7 to 82 fermions held together by a Gaussian well in two dimensions

N identical fermions move in the two-dimensional continuum at zero total momentum, with H = Σpᵢ²/2m + Σv(rᵢⱼ) over all pairs and v(r) = −4 exp(−r²). Units are ħ = m = 1. They have four spin states. Bound the bottom E of the spectrum when these hold 2 + 2 + 2 + 1, 3 + 3 + 3 + 2, 9 + 9 + 9 + 9 or 21 + 21 + 20 + 20 particles.

Bounds are rounded outwards (lower ones down, upper ones up), with each boson energy in the summary rounded up. Gaps come from the printed numbers.

Pairs. At zero total momentum H is the sum over pairs of ap² + v with a = 2/N (Hall–Post), so an even pair is above that operator's lowest even level, and an odd pair above its lowest odd one (0 if there is none). Even pairs outnumber odd ones by at most Σ(column − row) over the Young diagram whose columns are the spin populations.
Stars. H is also half the sum, over each choice of a central particle, of the others moving independently around it in ap² + v with a = 1/(N − 1) (Lévy-Leblond). They must fill its levels by Pauli's rule. Let Fₙ be the sum of the lowest n states; labels such as 1p count the levels within a partial wave. A spin state with n particles then contributes [(N − n)Fₙ + nFₙ₋₁]/2.
Upper bounds come from determinants of oscillator orbitals, the lowest being exp(−r²/2s), filled in the order x, y, xx, xy, …. With Q quanta, their internal kinetic energy is (Q + (N − 1))/2s, and their potential energy is a sum of Talmi integrals Iₖ, the means of v in the densities r²ᵏ exp(−r²/2s). As v is concave in r², any tangent α + λr² lies above it, and that solvable problem bounds E from the same side (envelope theory).

N = 2 + 2 + 2 + 1. At a = 2/7 the even and odd levels are at least −2.158 and −0.676. The diagram gives 6, so on average at least 7.5 of the 21 pairs are odd, and E ≥ 13.5 × (−2.158) + 7.5 × (−0.676) ≥ −34.21. At a = 1/6 the lowest states are at or above −2.539 (1s) and −1.273 (1p ×2), so E ≥ 7.5 F₂ + 6 F₁ = 7.5 × (−3.812) + 6 × (−2.539) ≥ −43.83. The determinant has Q = 3 and ⟨H⟩ = 4.5/s + (51/4)I₀ + 6I₁ + (9/4)I₂. At s = 0.218, I₀, I₁, … ≈ −2.7855, −1.9398, −1.3508, so ⟨H⟩ ≈ 20.64 − 50.19 and E ≤ −29.55. The tangent at r = 0.721 has α ≈ −3.6149 and λ ≈ 2.3785, so E ≤ 21α + 9√(14λ) ≤ −23.97.

N = 3 + 3 + 3 + 2. At a = 2/11 the even and odd levels are at least −2.482 and −1.179. The diagram gives 5, so at least 25 of the 55 pairs are odd, and E ≥ 30 × (−2.482) + 25 × (−1.179) ≥ −104.0. At a = 1/10 the lowest states are at or above −2.838 (1s) and −1.787 (1p ×2), so E ≥ 12 F₃ + 9 F₂ + F₁ = 12 × (−6.412) + 9 × (−4.625) + 1 × (−2.838) ≥ −121.5. The determinant has Q = 7 and ⟨H⟩ = 8.5/s + (51/2)I₀ + (41/2)I₁ + 9I₂. At s = 0.16, I₀, I₁, … ≈ −3.0303, −2.2957, −1.7392, so ⟨H⟩ ≈ 53.13 − 139.99 and E ≤ −86.8. The tangent at r = 0.675 has α ≈ −3.692 and λ ≈ 2.536, so E ≤ 55α + 17√(22λ) ≤ −76.0.

N = 9 + 9 + 9 + 9. At a = 1/18 the even and odd levels are at least −3.114 and −2.288. The diagram gives −90, so at least 360 of the 630 pairs are odd, and E ≥ 270 × (−3.114) + 360 × (−2.288) ≥ −1665. At a = 1/35 the lowest states are at or above −3.353 (1s), −2.736 (1p ×2), −2.181 (2s), −2.151 (1d ×2), −1.660 (2p ×2) and −1.600 (1f ×2), so E ≥ 54 F₉ + 18 F₈ = 54 × (−20.228) + 18 × (−18.628) ≥ −1428. The determinant has Q = 68 and ⟨H⟩ = 51.5/s + ⟨V⟩. At s = 0.0867, ⟨H⟩ ≈ 594.0 − 1640.6 and E ≤ −1046. The tangent at r = 0.655 has α ≈ −3.722 and λ ≈ 2.605, so E ≤ 630α + 103√(72λ) ≤ −934.

N = 21 + 21 + 20 + 20. At a = 1/41 the even and odd levels are at least −3.400 and −2.826. The diagram gives −679, so at least 2000 of the 3321 pairs are odd, and E ≥ 1321 × (−3.400) + 2000 × (−2.826) ≥ −10144. At a = 1/81 the lowest states are at or above −3.568 (1s), −3.149 (1p ×2), −2.756 (2s), −2.743 (1d ×2), −2.376 (2p ×2), −2.351 (1f ×2), −2.024 (3s), −2.012 (2d ×2), −1.973 (1g ×2), −1.688 (3p ×2), −1.662 (2f ×2) and −1.610 (1h ×2), so E ≥ 61 F₂₁ + 83 F₂₀ + 20 F₁₉ = 61 × (−47.476) + 83 × (−45.866) + 20 × (−44.256) ≥ −7589. The determinant has Q = 270 and ⟨H⟩ = 175.5/s + ⟨V⟩. At s = 0.0568, ⟨H⟩ ≈ 3089.8 − 8760.7 and E ≤ −5670. The tangent at r = 0.646 has α ≈ −3.7350 and λ ≈ 2.6353, so E ≤ 3321α + 351√(164λ) ≤ −5106.

Summary. The first bound puts every pair in the even level. The gap is between the best lower bound and the upper one, relative to the size of the lower bound.
N | no Pauli rule | parity | stars | upper bound | gap
2 + 2 + 2 + 1 | −45.32 | −34.21 | −43.83 | −29.55 | 14% (parity)
3 + 3 + 3 + 2 | −136.6 | −104.0 | −121.5 | −86.8 | 17% (parity)
9 + 9 + 9 + 9 | −1962 | −1665 | −1428 | −1046 | 27% (stars)
21 + 21 + 20 + 20 | −11292 | −10144 | −7589 | −5670 | 25% (stars)
Subtracting the energy of a Gaussian state of as many bosons proves that antisymmetry costs at least −34.21 + 45.10 = 10.89 for N = 7, −104.0 + 136.1 = 32.1 for N = 11, −1428 + 1961 = 533 for N = 36 and −7589 + 11290 = 3701 for N = 82.